Casimir bounds for Ni₄Cr₂ as a 6-site fragment of the triangular lattice

Sites 1, 3, 4, 6 are Ni²⁺ (s = 1); sites 2, 5 are Cr³⁺ (s = 3/2). H = Σ J Sᵢ·Sⱼ over 7 bonds (model values, cm⁻¹):
J = 16 on 1–2, 2–3, 2–4, 3–5, 4–5, 5–6
J = 6 on 2–5
Bound E₀, the lowest of its 1296 energies, by splitting H into solvable pieces.

Bounds are rounded outwards (lower ones down, upper ones up). Gaps, the slack and its shares come from the printed numbers.

If H is a sum of pieces, E₀ is at least the sum of their lowest eigenvalues. S(A) sums the spins on the sites A, so S(A)² = Σ s(s+1) + 2Σ Sᵢ·Sⱼ. Two such spins of sizes a and b, coupled to c (written a ⊗ b → c), have S(A)·S(B) = [c(c+1) − a(a+1) − b(b+1)]/2. Images are under the 4 symmetries generated by (3 4) and (1 6)(2 5).

Minimizing each bond, E₀ ≥ −6×16×1×(3/2 + 1) − 6×(3/2)×(3/2 + 1) = −262.5. That would need S₂·S(1,3,4,5) = −3×2.5 − 3.75 = −11.25, below its minimum −8.25.

A star is a site with some of its neighbours. A linear program shares the couplings among stars:
  3 S₂·S(1,3,4,5) ≥ −3×(3/2)×(9/2 + 1) = −24.75; likewise S₅·S(2,3,4,6)
  13 S₂·S(1,3,4) ≥ −13×(3/2)×(3 + 1) = −78; likewise S₅·S(3,4,6)
Pairs in several pieces get their full J: 13 + 3 = 16 on 1–2, 2–3; 2×3 = 6 on 2–5 (and pairs equivalent by symmetry). So E₀ ≥ −2×24.75 − 2×78 = −205.5. No weights do better: ⟨Sᵢ·Sⱼ⟩ = −2 on 1–2, 2–3, 2–4, 3–5, 4–5, 5–6; −2.25 on 2–5 obeys all such inequalities at this energy. But it makes S(2,3,5)² = 9.5 + 2×(−2×2 − 2.25) = −3, below its minimum 0.

Adding triangles:
  13 S₂·S(1,3,4) ≥ −13×(3/2)×(3 + 1) = −78; likewise S₅·S(3,4,6)
  1.5 S(2,3,5)² ≥ 0; likewise S(2,4,5)²
  3 S₁·S₂ ≥ −3×1×(3/2 + 1) = −7.5; likewise S₅·S₆
Pairs in several pieces get their full J: 13 + 3 = 16 on 1–2, 2–3; 2×3 = 6 on 2–5 (and pairs equivalent by symmetry). Subtract the squares' s(s+1) terms, 6×3.75 + 3×2 = 28.5. So E₀ ≥ −2×78 − 2×7.5 − 28.5 = −199.5. Bicliques such as S(2,5)·S(3,4) gain nothing.

S(A)², S(B)² and S(A)·S(B) commute, so mixed pieces are solvable too, bonded or not:
  3.6 S(2,5)·S(1,3,4,6) + 3 S(2,5)² + 0.9 S(1,3,4,6)² is least at 3 ⊗ 4 → 1: 3.6×(−15) + 3×12 + 0.9×20 = 0
  −3.6 S₁·S(3,4,5,6) + 1.2 S(3,4,5,6)² is least at 1 ⊗ 3/2 → 5/2: −3.6×1.5 + 1.2×3.75 = −0.9 [2 images]
  −5.4 S(1,6)·S(3,4) + 2.7 S(1,6)² − 8.1 S(3,4)² is least at 2 ⊗ 2 → 4: −5.4×4 + 2.7×6 − 8.1×6 = −54
  10 S₂·S(1,3,4) + 2.4 S(1,3,4)² is least at 3/2 ⊗ 3 → 3/2: 10×(−6) + 2.4×12 = −31.2 [2 images]
Pairs in several pieces get their full J: 10 + 3.6 + 2.4 = 16 on 1–2, 2–3; 4.8 + 2.4 + 1.8 − 3.6 − 5.4 = 0 on 1–3; 3.6 − 3.6 = 0 on 1–5; 5.4 + 1.8 − 2×3.6 = 0 on 1–6; 2×4.8 + 2×2.4 + 1.8 − 16.2 = 0 on 3–4 (and pairs equivalent by symmetry). Subtract the squares' s(s+1) terms, 8.4×3.75 + 14.4×2 = 60.3. So E₀ ≥ −2×0.9 − 54 − 2×31.2 − 60.3 = −178.5.

Any state's mean energy bounds E₀ from above. A collinear state with 2, 5 down frustrates 2–5 and gives −6×24 + 13.5 = −130.5. In a coupled state Sᵢ acts as gᵢS(A) (projection theorem), with g = 1 at first. Joining A to B adds the energy K times the product S(A)·S(B), where K = Σ J gᵢgⱼ over the bonds between them:
  Align S(3,4,6) to 3: g = 1/3.
  S(3,4,6) with S₅, 3 ⊗ 3/2 → 3/2: product (3.75 − 12 − 3.75)/2 = −6, K = 3×16×(1/3) = 16, energy −96; g scales by (12 − 6)/3.75 = 8/5 and −3/5.
  S₁ with S(3,4,5,6), 1 ⊗ 3/2 → 5/2: product (8.75 − 2 − 3.75)/2 = 1.5, K = 0, energy 0; g scales by (2 + 1.5)/8.75 = 2/5 and 3/5.
  S(1,3,4,5,6) with S₂, 5/2 ⊗ 3/2 → 1: product (2 − 8.75 − 3.75)/2 = −5.25, K = 16×(2/5) + 2×16×(8/25) + 6×(−9/25) = 14.48, energy −76.02.
So E₀ ≤ −96 − 76.02 = −172.02, with S = 1.

method | certified E₀ | relative gap to −176.46
7 bonds | ≥ −262.50 | 49%
+ 24 stars | ≥ −205.50 | 16%
+ 2 triangles | ≥ −199.50 | 13%
+ 1 biclique | ≥ −199.50 | 13%
6 pieces as above | ≥ −178.50 | 1.2%
SDP, ⟨O†O⟩ ≥ 0 for O linear in the spins (7 moments, <0.1 s) | ≥ −240.41 | 36%
SDP, O quadratic (51 moments, <0.1 s) | ≥ −176.95 | 0.28%
collinear | ≤ −130.50 | 26%
coupled | ≤ −172.02 | 2.5%
diagonalization (blocks ≤ 56, <0.1 s) | −176.47 to −176.46 | 0

Uncertified ⟨Sᵢ·Sⱼ⟩, averaged over images, in the ground state (coupled state in brackets): −2.18 (−2.05) on 1–2, −1.83 (−1.84) on 2–3, 1.76 (1.89) on 2–5. The last split's slack, −176.46 + 178.5 = 2.04, divides among its pieces by how far their means in that state (from unrounded correlations) exceed their minima:
piece | mean | minimum | share with images
10 S₂·S(1,3,4) + 2.4 S(1,3,4)² | −30.602 | −31.2 | 59%
−5.4 S(1,6)·S(3,4) + 2.7 S(1,6)² − 8.1 S(3,4)² | −53.58 | −54 | 21%
−3.6 S₁·S(3,4,5,6) + 1.2 S(3,4,5,6)² | −0.75 | −0.9 | 15%
3.6 S(2,5)·S(1,3,4,6) + 3 S(2,5)² + 0.9 S(1,3,4,6)² | 0.116 | 0 | 6%
Rounding makes the shares total 101%.

Diagonalization finds S = 1 for the ground state. It puts other total spins, led by 0, above −160.98, so at least 15.48 cm⁻¹ higher.